Lower bounds from spin-reflection positivity for a 16-site piece of the square lattice in the attractive Hubbard model

The sites, with one orbital each, lie on a square grid:

     1   2   3
 4   5       6   7   8   9
    10  11  12      13  14
        15  16

The 18 nearest-neighbour bonds are 1–2–3, 4–5, 6–7–8–9, 10–11–12, 13–14, 15–16, 1–5, 3–6, 5–10, 6–12, 8–13, 9–14, 11–15 and 12–16. The Hamiltonian is H = −t Σ hᵢⱼ + U Σ nᵢ↑nᵢ↓, where hᵢⱼ = Σσ (c†ᵢσ cⱼσ + h.c.) hops along a bond. Here t = 1 and U = −4, so energies are in units of t.

E(N) is the lowest energy of this finite lattice model with N electrons. We certify E(4) and its even neighbours.

Bounds are rounded outwards (lower ones down, upper ones up), unless marked ≈. Differences and percentages come from the printed numbers, and errors marked < are rounded up.

Every multiplet of 4 electrons has a state with two of each spin. Its amplitudes form a 120×120 matrix W, indexed by the up and down occupations a and b. H acts as L(W) = TW + WT + D∘W, where T is the one-body operator for two spinless fermions, ∘ multiplies entries and D(a, b) = −4a·b. So D is minus a Gram matrix.

Replacing a Hermitian W by |W| can't raise that term and changes no other, so some lowest state has W₀ ⪰ 0 (Lieb). If W ≻ 0 and L(W) ⪰ eW, then E(4) tr(W₀W) = tr(W₀L(W)) ≥ e tr(W₀W). This matrix form of Barta's bound needs only 120×120 factorizations for 14,400 amplitudes. The one-electron levels are ±2.424, ±2.156, ±1.836, ±1.659, ±0.967, ±0.508, ±0.404 and 0 (twice). W = 1 has L(W) = 2T − 8, so the lowest two give e ≈ 2×(−4.580) − 8 = −17.160. The best determinant found gives −11.19822 and a converged Lanczos vector −12.22210. Errors below are measured from the latter, as shares of the correlation energy between the two, 1.02388.

The matrix exp(−βT) is a number-projected BCS state, and multiplying its entries by exp(−gD), a Gutzwiller factor, keeps it positive. With tr W² = 1 and δ = 10⁻⁷ added to the diagonal, the largest e and the Rayleigh quotient bracket E(4) (a dash is below −100):

β | g = 0 | g = 0.05 | g = 0.1 | g = 0.2 | g = 0.3
0.3 | [−13.7, −11.1] | [−14.1, −10.9] | [−14.5, −10.5] | [−15.1, −9.9] | [−15.7, −9.3]
0.5 | [−25, −11.65] | [−13.02, −11.62] | [−13.4, −11.41] | [−14.2, −10.7] | [−14.9, −10.0]
0.7 | [−60, −11.60] | [−19.8, −11.81] | [−12.77, −11.80] | [−13.5, −11.30] | [−14.3, −10.5]
1.5 | [–, −11.0] | [−35, −11.50] | [−19.1, −11.84] | [−13.6, −11.95] | [−13.3, −11.41]
3 | [–, −10.7] | [−43, −11.1] | [−25, −11.58] | [−17.3, −11.92] | [−15.4, −11.60]
10 | [–, −10.5] | [−61, −11.0] | [−73, −11.37] | [–, −11.77] | [–, −11.58]

The best lower bound here, at β = 0.7 and g = 0.1, errs by 54%, and the best upper bound, at β = 1.5 and g = 0.2, by 27%. Lanczos vectors grown from W = 1 needn't be positive, so δ is tuned for their lower bounds.

steps | least eigenvalue of W | δ | E(4) ≥ | error | E(4) ≤ | error
4 | −0.009 | 0.03 | −13.03 | 79% | −11.740 | 47%
8 | −0.01 | 0.1 | −13.47 | 122% | −12.099 | 12%
12 | −0.01 | 0.1 | −14.57 | 229% | −12.176 | 4.5%
16 | −0.002 | 0.01 | −13.93 | 167% | −12.2125 | 0.94%
24 | 6×10⁻⁵ | 0.001 | −12.95 | 71% | −12.22190 | 0.020%
32 | 4×10⁻⁵ | 10⁻⁴ | −12.313 | 8.9% | −12.22210 | <0.0010%

After 95 Lanczos steps, W's eigenvalues begin 0.804, 0.273, 0.252, 0.195 and 0.188. With δ = 10⁻⁹ it proves −12.22211 ≤ E(4) ≤ −12.22210, in 0.08 s. Other sectors go the same way.

N | size of W | free electrons | E(N) ≥ | E(N) ≤ | E(N) − E(N − 2)
2 | 16 | −4.848 | −6.2155 | −6.2154 | –
4 | 120 | −9.160 | −12.2222 | −12.2221 | [−6.0068, −6.0066]
6 | 560 | −12.832 | −17.9730 | −17.9729 | [−5.7509, −5.7507]

So at N = 4 the next pair costs 0.2557 to 0.2561 more than the last, against 0.640 for free electrons.